Magnetization curves of an Ising model on the rock-salt lattice, with J₁, J₂ and J₂′

The infinite rock-salt lattice consists of the integer points (x, y, z), of type A where x + y + z is even and B where it is odd, with metric R² = x² + y² + z². Each site has a spin σ = ±1, and H = Σ J σᵢσⱼ, counting each pair once, with couplings labelled by symmetry class.

class | R² | example | pairs per site
1 | 1 | (0,0,0) to (1,0,0), A–B | 3
2 | 2 | (0,0,0) to (1,1,0), A–A | 3
2′ | 2 | (1,0,0) to (0,1,0), B–B | 3

Bound the least energy per site E₀ at each magnetization M from 0 to 1, for (J₁, J₂, J₂′) = (6, 6, 5), (10, −2, 7) and (12, 6, −7).

With spatial averages M = ⟨σ⟩ and C = ⟨σᵢσⱼ⟩, the energy per site is E = 3J₁C₁ + 3J₂C₂ + 3J₂′C₂′. An inequality that holds in every state of a small cluster can be averaged over all the cluster's symmetry images. That makes it a linear constraint on these moments in any configuration, periodic or not. Below, a, b, c, … are the values on a cluster's sites, in order, and brackets give the classes of their pairs. Coexisting domains of two structures attain the chord between their points (M, E). Kanamori's method proves a chord to be E₀ by writing E minus the chord as a sum of nonnegative terms. Overall M = (M_A + M_B)/2.

For (6, 6, 5), E = 18C₁ + 18C₂ + 15C₂′. A search of periodic cells suggests these structures, with moments (M_A, M_B, C₁, C₂, C₂′):
I: σ = −1 only where x + z ≡ 0 mod 2 (4-site cell); (0, 0, −1/3, −1/3, −1/3); M = 0, E = −17
II: σ = −1 only at (0,0,0), (1,1,0), (0,0,1), with periods (2,0,0), (0,2,0), (0,0,2) (8-site cell); (0, 1/2, −1/6, −1/3, 0); M = 1/4, E = −9
III: σ = −1 only at (0,0,0), (1,1,1), with periods (2,0,0), (0,2,0), (0,0,2) (8-site cell); (1/2, 1/2, 0, 0, 0); M = 1/2, E = 0
IV: σ = −1 only at (0,0,0), with periods (2,0,0), (0,2,0), (0,0,2) (8-site cell); (1/2, 1, 1/2, 0, 1); M = 3/4, E = 24
V: σ = +1 everywhere; (1, 1, 1, 1, 1); M = 1, E = 51

On the equilateral triangle a (0,0,0), b (1,1,0), c (1,0,1) [types AAA; all pairs in class 2], ⟨(a+b+c)²⟩ = 3 + 6C₂ ≥ 1, as the sum is odd, so L₁ = 1 + 3C₂ ≥ 0.
On the regular tetrahedron a (0,0,0), b (1,1,0), c (1,0,1), d (0,1,1) [types AAAA; all pairs in class 2], ⟨(a+b+c+d−1)²⟩ = 5 − 8M_A + 12C₂ ≥ 1, so L₂ = 1 − 2M_A + 3C₂ ≥ 0.
On the tetrahedron a (0,0,0), b (1,0,0), c (1,1,0), d (1,0,1) [types ABAA; ab, bc, bd in class 1; ac, ad, cd in 2], ⟨(a+b+c+d−1)²⟩ = 5 − 6M_A − 2M_B + 6C₁ + 6C₂ ≥ 1, so L₃ = 2 − 3M_A − M_B + 3C₁ + 3C₂ ≥ 0.
On the tetrahedron a (0,0,0), b (1,0,0), c (0,1,0), d (0,0,1) [types ABBB; ab, ac, ad in 1; bc, bd, cd in 2′], ⟨(a+b+c+d−1)²⟩ = 5 − 2M_A − 6M_B + 6C₁ + 6C₂′ ≥ 1, so L₄ = 2 − M_A − 3M_B + 3C₁ + 3C₂′ ≥ 0.
Chord I–II is exact, as E − (32M − 17) = L₁ + 4L₂ + L₃ + 5L₄ ≥ 0.
On (1,0,0), (0,1,0) [types BB; in class 2′], L₅ = ⟨(1−a)(1−b)⟩ = 1 − 2M_B + C₂′ ≥ 0.
Chord II–III is exact, as E − (36M − 18) = (9/2)L₂ + (3/2)L₃ + (9/2)L₄ + (3/2)L₅ ≥ 0.
On (0,0,0), (1,1,0) [types AA; in class 2], L₆ = ⟨(1−a)(1−b)⟩ = 1 − 2M_A + C₂ ≥ 0.
On (0,0,0), (1,0,0) [types AB; in class 1], L₇ = ⟨(1−a)(1−b)⟩ = 1 − M_A − M_B + C₁ ≥ 0.
Chord III–IV is exact, as E − (96M − 48) = (3/2)L₂ + 15L₅ + (27/2)L₆ + 18L₇ ≥ 0.
Chord IV–V is exact, as E − (108M − 57) = 15L₅ + 18L₆ + 18L₇ + 6(1 − M_B) ≥ 0.

So in a field, with energy E − hM, M = 0 for 0 < h < 32, M = 1/4 for 32 < h < 36, M = 1/2 for 36 < h < 96, M = 3/4 for 96 < h < 108 and M = 1 for h > 108. A linear program at fixed M also bounds E₀, starting from the range that the one-site moments leave each term alone (Fréchet's inequalities). The table gives its bound at the M of I, II, III and IV as larger clusters are admitted, and the worst gap there, relative to the 17 by which I beats a random arrangement with the same M, which has E = 0.

M | 0 | 1/4 | 1/2 | 3/4 | gap
each term alone (Fréchet) | −51 | −27 | −3 | 24 | 200%
plus L on ≤ 3 sites | −39 | −25 | −1 | 24 | 129%
plus L on ≤ 4 sites | −17 | −9 | 0 | 24 | 0

For (10, −2, 7), E = 30C₁ − 6C₂ + 21C₂′. The candidates are:
VI: σ = +1 only at (1,0,0), (0,1,0), (0,0,1), with periods (2,0,0), (0,2,0), (0,0,2) (8-site cell); (−1, 1/2, −1/2, 1, 0); M = −1/4, E = −21
VII: σ = −1 only at (1,0,0), (0,1,0), (0,0,1), with periods (2,0,0), (0,2,0), (0,0,2) (8-site cell); (1, −1/2, −1/2, 1, 0); M = 1/4, E = −21
VIII: σ = −1 only at (0,0,1), with periods (1,0,1), (1,0,−1), (0,2,0) (4-site cell); (1, 0, 0, 1, −1/3); M = 1/2, E = −13
IX: σ = −1 only at (1,0,0), with periods (2,0,0), (0,2,0), (0,0,2) (8-site cell); (1, 1/2, 1/2, 1, 0); M = 3/4, E = 9
V: M = 1, E = 45

On (0,0,0), (1,0,0), (0,1,0) [types ABB; ab, ac in 1; bc in 2′], (a+b+c)² ≥ 1 gives L₈ = 1 + 2C₁ + C₂′ ≥ 0.
On (0,0,0), (1,1,0), (0,0,1) [types AAB; ac in 1; ab in 2; bc in a further class 3, with R² = 3], (a−b+c)² ≥ 1 gives 1 + C₁ − C₂ − C₃ ≥ 0. On a (0,0,0), b (1,0,0), c (0,1,0), d (0,0,1), e (1,1,1) [types ABBBB; ab, ac, ad in 1; bc, bd, be, cd, ce, de in 2′; ae in 3], ⟨(2a+b+c+d+e−1)²⟩ = 9 − 4M_A − 8M_B + 12C₁ + 12C₂′ + 4C₃ ≥ 1, so 2 − M_A − 2M_B + 3C₁ + 3C₂′ + C₃ ≥ 0. Adding these two cancels C₃ and leaves L₉ = 3 − M_A − 2M_B + 4C₁ − C₂ + 3C₂′ ≥ 0.
On (0,0,0), (1,1,0), (0,0,1) [types AAB; ac in 1; ab in 2; bc in 3], (a−b+c)² ≥ 1 gives 1 + C₁ − C₂ − C₃ ≥ 0. On a (0,0,0), b (1,0,0), c (0,1,0), d (0,0,1), e (1,1,1) [types ABBBB; ab, ac, ad in 1; bc, bd, be, cd, ce, de in 2′; ae in 3], ⟨(2a+b+c+d+e+1)²⟩ = 9 + 4M_A + 8M_B + 12C₁ + 12C₂′ + 4C₃ ≥ 1, so 2 + M_A + 2M_B + 3C₁ + 3C₂′ + C₃ ≥ 0. Adding these two cancels C₃ and leaves L₁₀ = 3 + M_A + 2M_B + 4C₁ − C₂ + 3C₂′ ≥ 0.
Chord VI–VII is exact, as E + 21 = 3L₈ + 3L₉ + 3L₁₀ ≥ 0.
Chord VII–VIII is exact, as E − (32M − 29) = L₆ + 2L₇ + 7L₉ + 5(1 − M_A) ≥ 0.
On the regular tetrahedron a (1,0,0), b (0,1,0), c (0,0,1), d (1,1,1) [types BBBB; all pairs in class 2′], ⟨(a+b+c+d−1)²⟩ = 5 − 8M_B + 12C₂′ ≥ 1, so L₁₁ = 1 − 2M_B + 3C₂′ ≥ 0.
Chord VIII–IX is exact, as E − (88M − 57) = 30L₇ + 7L₁₁ + 14(1 − M_A) + 6(1 − C₂) ≥ 0.
Chord IX–V is exact, as E − (144M − 99) = 21L₅ + 30L₇ + 42(1 − M_A) + 6(1 − C₂) ≥ 0.
So M = 1/4 for 0 < h < 32, M = 1/2 for 32 < h < 88, M = 3/4 for 88 < h < 144 and M = 1 for h > 144.

For (12, 6, −7), E = 36C₁ + 18C₂ − 21C₂′. The candidates are:
X: σ = +1 only at (0,0,0), (1,1,0), (1,0,1), with periods (2,0,0), (0,2,0), (0,0,2) (8-site cell); (1/2, −1, −1/2, 0, 1); M = −1/4, E = −39
XI: σ = −1 only at (0,0,0), (1,1,0), (1,0,1), with periods (2,0,0), (0,2,0), (0,0,2) (8-site cell); (−1/2, 1, −1/2, 0, 1); M = 1/4, E = −39
XII: σ = −1 only at (0,0,0), with periods (1,0,1), (1,0,−1), (0,2,0) (4-site cell); (0, 1, 0, −1/3, 1); M = 1/2, E = −27
IV: M = 3/4, E = −3
V: M = 1, E = 33

On (0,0,0), (1,0,0), (1,1,0) [types ABA; ab, bc in 1; ac in 2], (a+b+c)² ≥ 1 gives L₁₂ = 1 + 2C₁ + C₂ ≥ 0.
Chord X–XI is exact, as E + 39 = 18L₁₂ + 21(1 − C₂′) ≥ 0.
On (0,0,0), (1,0,0), (1,1,1) [types ABB; ab in 1; bc in 2′; ac in 3], (a+b−c)² ≥ 1 gives 1 + C₁ − C₂′ − C₃ ≥ 0. On a (0,0,0), b (1,0,0), c (1,1,0), d (1,0,1), e (0,1,1) [types ABAAA; ab, bc, bd in 1; ac, ad, ae, cd, ce, de in 2; be in 3], ⟨(a+2b+c+d+e−1)²⟩ = 9 − 8M_A − 4M_B + 12C₁ + 12C₂ + 4C₃ ≥ 1, so 2 − 2M_A − M_B + 3C₁ + 3C₂ + C₃ ≥ 0. Adding these two cancels C₃ and leaves L₁₃ = 3 − 2M_A − M_B + 4C₁ + 3C₂ − C₂′ ≥ 0.
Chord XI–XII is exact, as E − (48M − 51) = 12L₇ + 6L₁₃ + 6(1 − M_B) + 15(1 − C₂′) ≥ 0.
Chord XII–IV is exact, as E − (96M − 75) = 6L₂ + 36L₇ + 12(1 − M_B) + 21(1 − C₂′) ≥ 0.
Chord IV–V is exact, as E − (144M − 111) = 18L₆ + 36L₇ + 36(1 − M_B) + 21(1 − C₂′) ≥ 0.
So M = 1/4 for 0 < h < 48, M = 1/2 for 48 < h < 96, M = 3/4 for 96 < h < 144 and M = 1 for h > 144.

The searches whose results were kept took 0.4 s, with candidate clusters and inequalities already listed.